Is there a gap in a qubit chain with the moves 0000 ↔ 1011 and 0111 ↔ 1110?

Each site of an infinite chain has the states |0⟩, |1⟩, and H = Σhᵢ, where hᵢ acts on 4 consecutive sites as 2P₁ + 2P₂ + (1/2)P₃, with orthogonal projectors on
P₁: 3|0000⟩ − |1011⟩
P₂: |0111⟩ + 2|1110⟩
P₃: |1101⟩
Bound Δ, the infimum of the positive spectrum over all finite defects and domain walls between zero-energy states.

All bounds are rounded outwards (lower ones down, upper ones up). The percentage width comes from the printed bounds, as does the percentage after “at least”, which is rounded down.

Up to period 3, the repeating patterns on which no term acts are 1, 01 and 001.

Upper bounds. H maps a finite defect in such patterns only to other shapes and positions of it, and any positive level among these is at least Δ. A search of hundreds of defects for low levels gave these examples:
- …1010 01 1010… cannot move. On it H = 1/2.
- …010010 1 100100… reaches more than 1000 shapes. Keeping 3, 10, 40, 200, 1000 of them, always adding the narrowest neighbour (widths up to 5, 8, 10, 13, 15), and minimizing ⟨H²⟩/⟨H⟩, which ignores zero modes, gives Δ ≤ 0.201, 0.113, 0.111, 0.111, 0.111.

On 5 sites, h₁+h₂ splits the strings on which it acts into connected classes:
00000 01011 10110: [[18,−3,−3], [−3,1,0], [−3,0,1]]/5, eigenvalues 0, 1/5, 19/5
00001 10111 11110: [[9,−3,0], [−3,3,4], [0,4,8]]/5, characteristic polynomial x(25x² − 100x + 98), eigenvalues 0, (10 − √2)/5, (10 + √2)/5
00111 01110 11100: [[2,4,0], [4,10,4], [0,4,8]]/5, eigenvalues 0, 6/5, 14/5
01101 (and 1 more with this spectrum): 1/2
01111 11101: [[4,8], [8,21]]/10, characteristic polynomial 10x² − 25x + 2, eigenvalues (25 − √545)/20, (25 + √545)/20
10000 11011: [[18,−6], [−6,7]]/10, characteristic polynomial 10x² − 25x + 9, eigenvalues (25 − √265)/20, (25 + √265)/20

On 7 sites, h₁+h₂+h₃+h₄ has these lowest classes:
0000001 0010111 0011110 0101101 0111010 1011001 1110010: [[54,−6,0,−6,0,−6,0], [−6,6,8,0,0,0,0], [0,8,20,0,8,0,0], [−6,0,0,7,0,0,0], [0,0,8,0,25,0,8], [−6,0,0,0,0,2,0], [0,0,0,0,8,0,16]]/10, eigenvalues 0.0535, 0.184, 0.640, 1.05, …
0000010 0100111 0101110 0111100 1011010 1110100: [[36,0,−6,0,−6,0], [0,4,8,0,0,0], [−6,8,22,8,0,0], [0,0,8,20,0,8], [−6,0,0,0,7,0], [0,0,0,8,0,21]]/10, eigenvalues 0.0191, 0.578, 1.06, 2.21, …
0000101 1001111 1011101 1111001 (and 3 more with this spectrum): [[18,0,−6,0], [0,4,8,0], [−6,8,27,8], [0,0,8,16]]/10, characteristic polynomial 250x⁴ − 1625x³ + 3215x² − 2074x + 144, eigenvalues 0.0786, 1.21, 1.74, 3.47
0100000 0101011 0110110: [[36,−6,−6], [−6,2,0], [−6,0,7]]/10, characteristic polynomial 50x³ − 225x² + 133x − 9, eigenvalues 0.0777, 0.607, 3.82
1000000 1001011 1010110 1101100: [[54,−6,−6,−6], [−6,2,0,0], [−6,0,2,0], [−6,0,0,7]]/10, characteristic polynomial (5x − 1)(50x³ − 315x² + 196x − 9), eigenvalues 0.0499, 1/5, 0.644, 5.61

Lower bounds. Let εₘ be the least nonzero level of m consecutive terms with open ends. Terms more than 3 apart commute, so their products are ≥ 0, and ‖h‖ ≤ 2. Squaring the block and adding its translates, as Knabe did, then gives Δ ≥ (mεₘ − 3² × 2)/(m − 3), which no length below makes positive. More flexibly, a semidefinite program makes Σᵢⱼhᵢhⱼ/(m − |i − j|) − γΣhᵢ/m + Y⊗1 − 1⊗Y ≥ 0 on the block, where Y acts on the excited states of m − 1 terms, within each class of strings that they connect. Over all translates Y cancels and only distant products are missing, so H² ≥ γH and Δ ≥ γ.
m | largest matrix | εₘ ≥ | in the class of | unknowns in Y | γ | seconds
4 | 7 | 0.0191 | 0000010 | 70 | fails (≈ −2.7) | 0.05
5 | 13 | 0.00464 | 00000100 | 243 | fails (≈ −0.65) | 0.1
6 | 21 | 0.00457 | 000000100 | 783 | fails (≈ −0.23) | 0.4
7 | 35 | 0.00451 | 0000000100 | 2559 | 0.0410 | 7
8 | 61 | 0.00576 | 00000011000 | 8813 | 0.0943 | 135
9 | 116 | 0.00574 | 000000011000 | – | not run | 0.3

What mattered at m = 7. Each version of that inequality is limited by a worst block state (uncertified), whose products at distance 0, 1, … add up to about the best γ, in units of its energy. With Y = 0 it has 41, 6, 7, 43, <1, 3, <1% of its energy on successive terms, whereas Y forces equal shares.
version | % of its energy in the leading parts of h | products by distance | γ
Y = 0 | P₁: 95, P₂: 3, P₃: 2 | 1.976, 1.052, −1.788, −2.611, ≈0, ≈0, ≈0 | none
no products beyond distance 3 | P₁: 99, P₃: 1, the rest: <1 | 1.985, 0.546, −2.296, −1.212 | none
full | P₁: 95, P₃: 3, P₂: 2 | 1.9537, −0.2613, −1.2511, −0.8816, 0.2787, 0.1791, 0.0234 | 0.0410

So 0.0943 ≤ Δ ≤ 0.111, a width of 15% of the upper bound. The level ε₉ ≤ 0.00575, with ≈0, ≈0, 5, 8, 35, 38, 6, 7, 1% of its energy on successive terms, lies at least 93% below Δ: the ends put it inside the bulk gap.